Density-matrix conditions for a seven-site cluster with 16 bonds in the extended Hubbard model

The seven sites have one orbital each, and the 16 bonds are 1–2–…–7, 1–4, 1–6, 1–7, 2–4, 2–6, 2–7, 3–6, 3–7, 4–7 and 5–7. The Hamiltonian is H = −t Σ hᵢⱼ + U Σ nᵢ↑nᵢ↓ + V Σ (nᵢ − 1)(nⱼ − 1), where hᵢⱼ = Σσ (c†ᵢσ cⱼσ + h.c.) hops along a bond. Here t = −1, U = 4 and V = 1.5 on the bonds, so energies are in units of |t|.

We bound E₀, the lowest energy of this finite lattice model with four electrons and any spin, by minimizing ⟨H⟩ under conditions that every two-electron density matrix obeys. The dual solutions are verified in interval arithmetic.

Bounds are rounded outwards (lower ones down, upper ones up). Gaps, gains and their percentages come from the printed numbers, and those marked ≤ are rounded up.

The one-electron levels are −2.511, −1.379, −1.218, 0 (twice), 0.403 and 4.706, so four free electrons close a shell below a gap of 0.161. The best determinant found, with Sᶻ = 1, gives E₀ ≤ −3.9852 and a Lanczos vector of spin 1 over 441 determinants gives E₀ ≤ −4.3859, a correlation energy of 0.4007.

Averaged over spin rotations and the four permutations of the sites that preserve H, the one- and two-electron density matrices have 287 distinct entries, which fix ⟨H⟩ and are tied by ⟨Σnᵢ⟩ = 4 and ⟨c†c(Σnᵢ − 4)⟩ = 0. Condition D asks for ⟨A†A⟩ ≥ 0 for every combination A of products cc, which gives blocks of 28 singlet and 21 triplet pairs. Alone, it lets all 6 electron pairs take the ground state of two electrons with the one-body terms divided by 3, after the products of charges are expanded. That energy is at least −5.4957 for a singlet and −5.3760 for a triplet, so E₀ ≥ 24 + 6×(−5.4957) = −8.9742. This puts 2.74 electrons in one orbital.

Q does the same for c†c†, and G for c†c less a constant, with 49 charge and 49 spin operators. T1 and T2 ask for ⟨A†A + AA†⟩ ≥ 0 with A made of ccc or of c†cc, in which three-electron terms cancel; T2 has 343 spin-½ and 147 spin-3/2 operators. Symmetry splits the blocks further.

conditions | largest block | seconds | E₀ ≥ | gap/correlation energy
DQ | 17 | 0.08 | −6.577 | 547%
DG | 27 | 0.1 | −4.4678 | 20%
DQG | 27 | 0.2 | −4.4560 | 17%
DQG + T1 | 50 | 0.5 | −4.4385 | 13%
DQG + T2 terms within a bond | 53 | 0.2 | −4.4560 | 17%
DQG + T2 terms on any two sites | 71 | 0.3 | −4.4462 | 15%
DQG + T1 + T2 | 155 | 2.4 | −4.3985 | 3.1%

The optima found violate the missing conditions by these lowest eigenvalues, for A with a unit vector of coefficients over distinct products of spin orbitals.

optimum | Q (singlet, triplet) | G (charge, spin) | T1 (spin ½, 3/2) | T2 (spin ½, 3/2)
D | −0.99, −0.99 | −1.8, −2.7 | −0.99, −0.99 | −2.7, −2.7
DQ | imposed | −0.99, −1.1 | −0.44, −0.44 | −1.1, −1.1
DG | −0.082, ≥ 0 | imposed | −0.087, −0.030 | −0.12, −0.037
DQG | imposed | imposed | −0.028, −0.019 | −0.033, −0.023
DQG + T1 | imposed | imposed | imposed | −0.045, −0.011

A most violated T2 operator at the DQG optimum has 5%, 37% and 58% of its weight on one, two and three sites. Of the 0.0575 that T1 and T2 gain together, T1 alone brings 30% and T2 within bonds 0%. Taking one block out of DQG lowers its unrounded bound by 1.875 for G's charge block, 0.220 for D's singlets, 0.118 for G's spin block, 0.036 for D's triplets and 0.012 for Q's singlets, and by under 0.001 for Q's triplets. Some of the uncertified optimal moments compare with the symmetry-averaged trial state's as follows.

moment | DQ | DQG | all five | trial state
⟨n₁⟩ | 0.320 | 0.298 | 0.317 | 0.322
⟨n₂⟩ | 0.667 | 0.779 | 0.796 | 0.803
⟨n₄⟩ | 0.914 | 0.739 | 0.727 | 0.725
⟨n₅⟩ | 0.273 | 0.246 | 0.240 | 0.236
⟨n₇⟩ | 0.592 | 0.900 | 0.875 | 0.867
⟨n₁↑n₁↓⟩ | 0.002 | 0.008 | 0.009 | 0.009
⟨n₂↑n₂↓⟩ | 0.011 | 0.008 | 0.012 | 0.013
⟨n₄↑n₄↓⟩ | 0.001 | 0.043 | 0.038 | 0.037
⟨n₅↑n₅↓⟩ | 0.0001 | 0.005 | 0.007 | 0.007
⟨n₇↑n₇↓⟩ | 0.005 | 0.029 | 0.009 | 0.001
⟨h₁₂⟩ | −0.438 | −0.265 | −0.357 | −0.391
⟨h₁₄⟩ | −0.247 | −0.554 | −0.564 | −0.563
⟨h₁₇⟩ | −0.174 | −0.228 | −0.250 | −0.253
⟨h₂₄⟩ | −0.249 | −0.429 | −0.402 | −0.394
⟨h₂₇⟩ | −0.191 | −0.417 | −0.294 | −0.245
⟨S₁·S₂⟩ | −0.022 | 0.013 | 0.025 | 0.027
⟨S₁·S₄⟩ | −0.026 | −0.031 | −0.032 | −0.031
⟨S₁·S₇⟩ | −0.075 | −0.003 | 0.025 | 0.030
⟨S₂·S₄⟩ | −0.009 | −0.035 | −0.019 | −0.014
natural occupation 1 | 1.115 | 1.812 | 1.817 | 1.818
natural occupation 2 | 0.886 | 1.090 | 1.024 | 0.998
natural occupation 3 | 0.886 | 0.843 | 0.953 | 0.994
natural occupation 4 | 0.886 | 0.208 | 0.178 | 0.169

As the electron number N varies, the first three rungs give these lower bounds.

N | best determinant | trial spin | E₀ ≤ | DQ | DG | DQG | last gap/correlation energy
2 | 6.24444 | 0 | 6.15930 | 6.15929 | 6.15929 | 6.15929 | ≤0.02%
3 | 0.0045 | 1/2 | −0.3515 | −0.707 | −0.3612 | −0.3611 | 2.7%
4 | −3.9852 | 1 | −4.3859 | −6.577 | −4.4678 | −4.4560 | 17%
5 | −6.228 | 1/2 | −6.690 | −11.728 | −6.985 | −6.907 | 47%
6 | −6.819 | 0 | −7.323 | −16.668 | −7.733 | −7.646 | 64%